Choosing moments to bound the energy of a 12-site piece of the triangular lattice in the attractive Hubbard model

The sites, with one orbital each, lie on a triangular grid:

             1
           2
 3   4   5   6   7   8
   9          10  11  12

The 17 nearest-neighbour bonds are 1–2, 3–4–5–6–7–8, 10–11–12, 2–5, 2–6, 3–9, 4–9, 6–10, 7–10, 7–11, 8–11 and 8–12. The Hamiltonian is H = −t Σ hᵢⱼ + U Σ nᵢ↑nᵢ↓, where hᵢⱼ = Σσ (c†ᵢσ cⱼσ + h.c.) hops along a bond. Here t = −1 and U = −2, so energies are in units of |t|.

E₀ is the lowest energy of this finite lattice model with 10 electrons. Which of 11 families of constraints raise a lower bound on it most?

Bounds are rounded outwards (lower ones down, upper ones up), and in the table of candidates, shares between 1.5% and 2% are rounded down. Unless stated otherwise, gaps and percentages come from the printed numbers.

The one-electron levels are −2.033, −1.766, −1.598, −1.224, −1, −0.652, −0.457, 0.250, 0.903, 1.870, 2.406 and 3.301, so 10 free electrons close a shell below a gap of 0.348, at a total of −15.24. With the interaction, the best determinant found gives E₀ ≤ −19.833, and a Lanczos vector of spin 0 over 627,264 determinants gives E₀ ≤ −20.590. Their difference, 0.757, serves as the correlation energy.

A ground state makes the matrix ⟨A†B⟩ positive semidefinite for A, B in any list of operators, and has ⟨A†(Σnᵢ − 10)⟩ = 0, so the least ⟨H⟩ under these conditions is a lower bound. The first list has 1, cᵢσ, nᵢ, nᵢ↑nᵢ↓, cᵢ↑cᵢ↓, the spins Sᵢ and their adjoints. Averaging over spin rotations and the symmetry (3↔9) leaves 413 unknown moments, and the bound is −25.242, which up to rounding is the free value plus U for five pairs. No state has the optimal moments found. They make site 3 empty, single and double with probabilities p₀ = 0.444, p₁ = 0.000 and p₂ = 0.556, for which Cauchy–Schwarz limits √(⟨h₃₄⟩² + ⟨h₃₉⟩²) to √(8p₁)(√p₀ + √p₂) = 0.00, yet they have √(0.589² + 1.776²) = 1.87.

At site 2 the equations of motion are
  [c₂↑, H] = c₁↑ + c₅↑ + c₆↑ − 2n₂↓c₂↑,
  [n₂↓c₂↑, H] = −2n₂↓c₂↑ + (n₂↓c₁↑ − S⁻₂c₁↓ + c†₁↓c₂↑c₂↓) + (n₂↓c₅↑ − S⁻₂c₅↓ + c†₅↓c₂↑c₂↓) + (n₂↓c₆↑ − S⁻₂c₆↓ + c†₆↓c₂↑c₂↓).
They suggest some of these 11 candidates, each taken together with adjoints, spin-rotated images and i ↔ j:
- Hubbard operators: nᵢ↓cᵢ↑ on the 12 sites
- hops: Σσ c†ᵢσ cⱼσ on the 17 bonds
- triplet pairs: cᵢ↑cⱼ↑ on the 17 bonds
- charge-dressed electrons: nᵢcⱼ↑ on the 17 bonds
- pair-dressed holes: c†ⱼ↓cᵢ↑cᵢ↓ on the 17 bonds
- electron triples: cᵢ↑cᵢ↓cⱼ↑ on the 17 bonds
- distant charge dressings: nᵢcₖ↑ on the 15 pairs i, k two bonds apart
- distant pair dressings: c†ₖ↓cᵢ↑cᵢ↓ on the 15 pairs i, k two bonds apart
- two-site density matrices: ρ ⪰ 0 on the 17 bonds
- three-site density matrices: ρ ⪰ 0 on the 24 connected triples
- stationarity conditions: ⟨[H, A†B]⟩ = 0, true of any eigenstate, for A and B of the form cᵢ↑ or nᵢ↓cᵢ↑

Each round tries every candidate left. The table gives the share of the remaining gap that it closes, and the best is kept. A row ends when its family is kept, and too large means over 3500 moments. Nothing tried in round 4 reaches 2%, so we stop there. Figures for sets whose bounds aren't printed use unrounded values.

candidate | round 1 | round 2 | round 3 | round 4
Hubbard operators | 85%
hops | 46% | 0% | 0% | too large
triplet pairs | 0% | 0% | 0% | 0%
charge-dressed electrons | 0% | 48%
pair-dressed holes | 0% | 24% | 53%
electron triples | 0% | 0% | 1% | 1%
distant charge dressings | 0% | 8% | 18% | too large
distant pair dressings | 0% | 5% | 18% | too large
two-site density matrices | 38% | 12% | 2% | <0.1%
three-site density matrices | 71% | 39% | 25% | too large
stationarity conditions | 0% | 1% | 1.6% | 1%

round | added | moments | largest block | seconds for the kept set | E₀ ≥ | gap/correlation energy
1 | Hubbard operators | 580 | 22 | 0.2 | −21.296 | 93%
2 | charge-dressed electrons | 1516 | 53 | 1.8 | −20.957 | 48%
3 | pair-dressed holes | 3097 | 84 | 11 | −20.764 | 23%

The charge-dressed electrons work together with the Hubbard operators: they raise the bound by under 0.001 in round 1, but by 0.339 in round 2. Once the Hubbard operators are in, the gain from three-site density matrices falls from 3.306 to 0.276. Leaving one family out of the final set multiplies its gap by 27 (Hubbard operators), 3.1 (charge-dressed electrons) and 2.1 (pair-dressed holes).

Here are some uncertified moments of the optima found, beside the symmetry-averaged trial state's.

moment | round 1 | round 2 | round 3 | trial state
⟨n₁⟩ | 0.298 | 0.358 | 0.329 | 0.301
⟨n₂⟩ | 1.028 | 1.087 | 1.088 | 1.099
⟨n₃⟩ | 0.892 | 0.911 | 0.981 | 1.044
⟨n₄⟩ | 0.899 | 0.860 | 0.812 | 0.766
⟨n₅⟩ | 0.798 | 0.808 | 0.805 | 0.812
⟨n₁↑n₁↓⟩ | 0.063 | 0.091 | 0.073 | 0.058
⟨n₂↑n₂↓⟩ | 0.371 | 0.378 | 0.369 | 0.365
⟨n₃↑n₃↓⟩ | 0.357 | 0.346 | 0.366 | 0.385
⟨n₄↑n₄↓⟩ | 0.318 | 0.284 | 0.253 | 0.222
⟨n₅↑n₅↓⟩ | 0.255 | 0.238 | 0.235 | 0.229
⟨h₁₂⟩ | −1.051 | −1.115 | −1.099 | −1.077
⟨h₂₅⟩ | −0.820 | −0.828 | −0.803 | −0.764
⟨h₂₆⟩ | −0.946 | −0.992 | −1.036 | −1.104
⟨h₃₄⟩ | −0.747 | −0.700 | −0.658 | −0.611
⟨h₃₉⟩ | −1.083 | −1.107 | −1.256 | −1.427

The mean occupations per one-electron orbital, each rounded on its own, are:

level | round 1 | round 2 | round 3 | trial state
−2.033 | 1.931 | 1.959 | 1.947 | 1.935
−1.766 | 1.886 | 1.936 | 1.918 | 1.917
−1.598 | 1.849 | 1.872 | 1.879 | 1.880
−1.224 | 1.641 | 1.714 | 1.763 | 1.816
−1.000 | 1.434 | 1.465 | 1.609 | 1.758
−0.652 | 0.685 | 0.572 | 0.460 | 0.313
−0.457 | 0.440 | 0.280 | 0.228 | 0.174
0.250 | 0.069 | 0.084 | 0.066 | 0.068
0.903 | 0.031 | 0.049 | 0.045 | 0.049
1.870 | 0.016 | 0.033 | 0.038 | 0.041
2.406 | 0.011 | 0.024 | 0.029 | 0.030
3.301 | 0.007 | 0.014 | 0.018 | 0.020

With the multipliers checked in interval arithmetic, the families kept give −20.764 ≤ E₀ ≤ −20.590. For other values of U, here is the bracket with the first list and Hubbard operators, and the share of it that one more family closes. Families that would need 1800 moments or more in the original model are left out.

U | −8 | 1 | 2 | 4 | 8 | 16
E₀ ≤ | −44.612 | −13.280 | −11.752 | −9.759 | −7.892 | −6.657
E₀ ≥ | −46.152 | −13.633 | −12.661 | −11.559 | −10.651 | −10.054
hops | 0% | 0% | 0% | 0% | 0% | 0%
triplet pairs | 0% | 0% | 0% | 0% | 0% | 0%
charge-dressed electrons | 57% | 34% | 27% | 29% | 37% | 47%
pair-dressed holes | 28% | 14% | 8% | 7% | 4% | 2%
electron triples | 0% | 0% | 0% | 0% | 0% | 0%
distant charge dressings | 5% | 6% | 3% | 3% | 2% | 2%
distant pair dressings | 2% | 6% | 3% | 3% | 2% | 1%
two-site density matrices | 11% | 24% | 19% | 26% | 40% | 55%
stationarity conditions | 1% | 1% | 1% | 2% | 1% | 1%